The quadrupole moment Θ_xx of heptafulvene from energy bounds alone

Heptafulvene, C₈H₈, is the planar ring C(CH₂)–CH–CH–CH–CH–CH–CH, numbered 1 to 7 in that order, with C8 on C1. The ring atoms lie on a circle in the yz plane, with z pointing from its centre to C1 and numbers increasing from +z towards +y, and outside bonds are radial (120° angles within substituents). Its bonds, and their symmetric copies, are C1–C2 = 1.47, C2–C3 = 1.36, C3–C4 = 1.45, C4–C5 = 1.36, C1–C8 = 1.37 and C–H = 1.09 Å. Ĥ is the Coulomb Hamiltonian of 8 π electrons (48 more are frozen) in 8 orbitals: π₁² π₂² π₃² π₄² of Hartree–Fock (RHF) in cc-pVDZ, and the 4 virtual π combinations closest to the STO-3G space. Its rounded integrals define a finite-basis problem, not the continuum one. Energies are in mEh, with totals counted from E(RHF) = −307.557 Eh. The Fock levels are π₁ −496 (17% on C1), π₂ −404 (25% on C1), π₃ −386 (26% each on C3 and C6), π₄ −257 (30% on C8), π₅ 162 (22% each on C2 and C7), π₆ 204 (34% on C8), π₇ 416 (27% each on C4 and C5) and π₈ 430 (34% on C1). Percentages are uncertified weights of orbitals on atoms and, below, of vectors in excitations i → a of the RHF determinant (only the largest are listed).

ψ is the lowest of 900 ¹A₁ states (in C₂v), and A is the quadrupole moment Θ_xx, ½Σq(3x² − r²) over all charges q, about the centre of nuclear charge (in ea₀²). Operators are projected on these states. Enclose ⟨A⟩ in ψ from the concavity of the lowest energy of Ĥ + λA, using a sharp floor under the second level and these trial states, found anew at each λ in fixed orbitals: Ritz vectors in the Hartree–Fock determinant's Krylov spaces. Bounds are rounded outwards. Widths are taken from the printed bounds; other table entries, intermediate steps and diagnostics use unrounded values.

As exceptions, the worked example's bounds on ⟨A⟩, its δ, each λ* and ratios quoted in the text come from the printed numbers. The Ritz bound U is rounded up, and Temple's L down.

Shell by shell, RHF gives −42.471 (nuclei and frozen electrons) + 2×3.053 (π₁) + 2×4.943 (π₂) + 2×3.144 (π₃) + 2×5.973 (π₄) ≈ −8.25. A's spectrum lies between A₋ = −20.9 and A₊ = 12.6. With ψ as a trial state, the lowest ¹A₁ level of Ĥ + λ(A + 8.2) obeys E₀(λ) ≤ E₀(0) + λ(⟨A⟩ + 8.2). So ⟨A⟩ is enclosed by a Ritz bound U ≥ E₀(0) and Temple's L = E − σ²/(β − E) ≤ E₀(±λ), where E and σ are a trial state's mean energy and spread. β is the second level (at λ = 0, 22% π₄ → π₆) rounded down, and is proved by an untimed Cholesky factorization after lifting the lowest state. λ is in mEh per ea₀².

Krylov 4 (4 functions) has U = −100.71. At λ = 10, L = −105.263 − 35.226²/(179 + 105.263) ≈ −109.63, so ⟨A⟩ ≥ −8.2 + (−109.63 + 100.71)/10 ≈ −9.1. At λ = −10, L = −107.187 − 32.884²/(151 + 107.187) ≈ −111.38, so ⟨A⟩ ≤ −8.2 + (−100.71 + 111.38)/10 ≈ −7.1.
λ | E | σ | β | L | ⟨A⟩
−50 | −252.95 | 97.5 | −66 | −303.85 | ≤ −4.1
−20 | −125.18 | 37.4 | 116 | −130.99 | ≤ −6.6
−10 | −107.19 | 32.9 | 151 | −111.38 | ≤ −7.1
−5 | −102.55 | 32.7 | 163 | −106.58 | ≤ −7.0
−2 | −101.12 | 32.9 | 168 | −105.15 | ≤ −5.9
0 | −100.72 | 33.2 | 171 | −104.77 | –
2 | −100.76 | 33.5 | 174 | −104.84 | ≥ −10.3
5 | −101.64 | 34.0 | 177 | −105.79 | ≥ −9.3
10 | −105.26 | 35.2 | 179 | −109.63 | ≥ −9.1
20 | −120.54 | 40.0 | 172 | −126.01 | ≥ −9.5
50 | −228.08 | 85.2 | 67 | −252.69 | ≥ −11.3

Summed over excited states, the uncertified curvature −E₀″(0) is χ = 2×1.91²/362 (48% π₄ → π₆) + 2×3.03²/458 (51% π₂ → π₆) + 2×2.26²/500 (19% π₁ → π₆) + 2×1.89²/538 (17% π₁ → π₆) + … ≈ 0.111. If the uncertainty δ = U − L(0) = 4.06 and χ stayed constant, ±λ would give a width of 2δ/λ + χλ, which is least, 1.9, at λ* = √(8.12/0.111) ≈ 8.6. Of the actual 2.0, rounding aside, about 57% comes from curvature, 32% from the errors of L and the rest from the error of U. Upper bounds E cannot replace L: doing so at λ = ±0.1 would claim [−8.1161, −8.1051], and miss the true −8.1194.

For each trial space, trying round λ in a range set by λ*, the excitation gap and A's spread, and with the width in units of 0.127, the distance from RHF's −8.246 to the uncertified true −8.119:
trial | dimension | ms each | δ | λ* | best λ tried | lower | upper | width
RHF | 1 | <0.1 | 430 | 88 | ±20 | A₋ | A₊ | 260
Krylov 2 | 2 | 1 | 60 | 33 | ±20 | −13 | −2 | 87
Krylov 4 | 4 | 2 | 4.1 | 8.6 | ±10 | −9.1 | −7.1 | 16
Krylov 6 | 6 | 3 | 0.46 | 2.9 | ±2 | −8.47 | −7.77 | 5.5
Krylov 8 | 8 | 4 | 0.040 | 0.85 | ±1 | −8.22 | −8.02 | 1.6
Krylov 12 | 12 | 6 | 0.00024 | 0.066 | ±0.05 | −8.128 | −8.111 | 0.13

From Krylov 4 to Krylov 12, δ shrinks 17000-fold and the width 120-fold. The RHF value, −8.2463, is first excluded by Krylov 8, and Krylov 12 proves that correlation in this space raises ⟨A⟩ by 0.118 to 0.136 ea₀². ⟨A⟩ is negative, as Krylov 2 is the first to prove. Of the uncertified shift, 0.127, changes of occupation (chiefly π₂ −0.066, π₃ −0.071, π₄ −0.114, π₅ +0.107 and π₆ +0.101) supply 0.235. The other −0.108 is off-diagonal, A_pq times the density matrix, with its largest terms from π₄–π₆ (2×1.80×(−0.0336) ≈ −0.12), π₂–π₆ (2×2.63×0.0148 ≈ 0.078) and π₃–π₅ (2×0.957×(−0.0282) ≈ −0.054).